The best order of 5 unequal screened charges in a linear harmonic trap

5 classical particles move on the x axis: 2 of kind A (charge q = 2, trap energy x²), 2 of kind B (charge q = 4, trap energy 2x²) and 1 of kind C (charge q = 9, trap energy 4.5x²). A pair at distance r adds qq′ exp(−r)/r. Find the order in the ground state, and enclose its energy E₀.

Bounds, including the cost of other orders, are rounded outwards (lower ones down, upper ones up), and the closest rival's energy down and its slack up. Percentages come from the printed bounds.

Clusters first. Write each trap energy as kx²/2. The k total 21, so Lagrange's identity bounds the trap energy below by Σ_pairs kk′r²/42, and each pair can be minimized alone.
pair | number | energy | best r | minimum
AA | 1 | (2/21)r² + 4 exp(−r)/r | 2.03 | 0.6513
AB | 4 | (4/21)r² + 8 exp(−r)/r | 2.03 | 1.3025
AC | 2 | (3/7)r² + 18 exp(−r)/r | 2.03 | 2.9307
BB | 1 | (8/21)r² + 16 exp(−r)/r | 2.03 | 2.6050
BC | 2 | (6/7)r² + 36 exp(−r)/r | 2.03 | 5.8613
So E₀ ≥ 26.05. The sum of a triple's three such pair energies has the minimum (certified as below) ABA 3.956 (×2), ACA 7.322 (×1), ABB 6.472 (×2), ACB 11.619 (×4), BCB 17.203 (×1). Each pair lies in 3 triples, and dividing the total by 3 gives E₀ ≥ 30.61. The 5 clusters of 4, divided by 3, give 35.54.

In a fixed order each pair energy is convex in x′ − x, so it lies above its tangent at trial positions, a constant force qq′ e⁻ʳ(1 + r)/r². The particles then decouple. With G the net force on one from the others, minimizing kx²/2 − Gx gives E ≥ E_trial − Σ (kx − G)²/(2k) for that whole order. Take ABCBA at −2.58, −1.45, 0, 1.45, 2.58. For each later particle, a row gives the distance, the pair energy and the force on that particle.
A₁ | 1.13, 2.28696, 4.311 | 2.58, 0.52866, 0.734 | 4.03, 0.03528, 0.044 | 5.16, 0.00445, 0.005
B₂ | 1.45, 5.82381, 9.84 | 2.9, 0.30358, 0.408 | 4.03, 0.03528, 0.044
C₃ | 1.45, 5.82381, 9.84 | 2.58, 0.52866, 0.734
B₄ | 1.13, 2.28696, 4.311
particle | G | kx | slack
A₁ | −5.094 | −5.16 | 0.0011
B₂ | −5.981 | −5.8 | 0.0041
C₃ | 0 | 0 | 0
B₄ | 5.981 | 5.8 | 0.0041
A₅ | 5.094 | 5.16 | 0.0011
The rows' pair energies sum to 2.85535 + 6.16267 + 6.35247 + 2.28696, and the trap adds 21.72280. The minimum for ABCBA is therefore in [39.369, 39.381].

trial for ABCBA | lower | upper | gap/E₀
equal spacing 1.3 from −2.6, matched to the equilibrium | 30.6 | 40.4 | 25%
equilibrium rounded to 0.1 | 38.99 | 39.44 | 1.1%
equilibrium rounded to 0.01 | 39.369 | 39.381 | 0.030%
equilibrium rounded to 0.001 | 39.3792771 | 39.3792830 | 1.5×10⁻⁵%
Measured from the final upper bound, the cluster bounds leave 34%, 22% and 9.7%.

The closest rival, AACBB, taken at −2.6, −1.7, −0.4, 1, 2.2, has the unbalanced forces −0.028, 0.213, −0.699, −0.142, 0.055, so it can't go below its energy less its slack, 40.237 − 0.042 = 40.195. Certifying all 16 orders (up to reflection) at their equilibria, in interval arithmetic, took 0.01 s.
rank | order | spacings | E, at least
1 | ABCBA | 1.12, 1.45, 1.45, 1.12 | 39.3792816
2 | AACBB | 0.90, 1.28, 1.40, 1.21 | 40.225
3 | ABCAB | 1.12, 1.45, 1.21, 0.99 | 40.256
4 | AABCB | 0.88, 0.95, 1.40, 1.57 | 40.42
5 | ABBCA | 1.11, 1.11, 1.39, 1.49 | 40.48
6 | ABACB | 1.10, 0.91, 1.17, 1.57 | 40.80
7 | BACAB | 0.99, 1.21, 1.21, 0.99 | 41.13
8 | ACBAB | 1.48, 1.38, 0.89, 0.96 | 41.50
9 | ACABB | 1.48, 1.15, 0.87, 1.18 | 41.68
10 | BAACB | 0.96, 0.70, 1.15, 1.56 | 41.89
11 | AABBC | 0.87, 0.94, 1.06, 1.39 | 42.98
12 | ABBAC | 1.10, 1.09, 0.85, 1.16 | 43.46
13 | ABABC | 1.09, 0.88, 0.85, 1.38 | 43.51
14 | BABAC | 0.95, 0.87, 0.85, 1.16 | 44.52
15 | BAABC | 0.94, 0.68, 0.84, 1.38 | 44.66
16 | BBAAC | 1.17, 0.84, 0.66, 1.14 | 44.91
The first equilibrium's energy is at most 39.3792817. So 39.3792816 ≤ E₀ ≤ 39.3792817, and the ground state is ABCBA. Any inequivalent order costs at least 0.84 more, about 2.1% of E₀.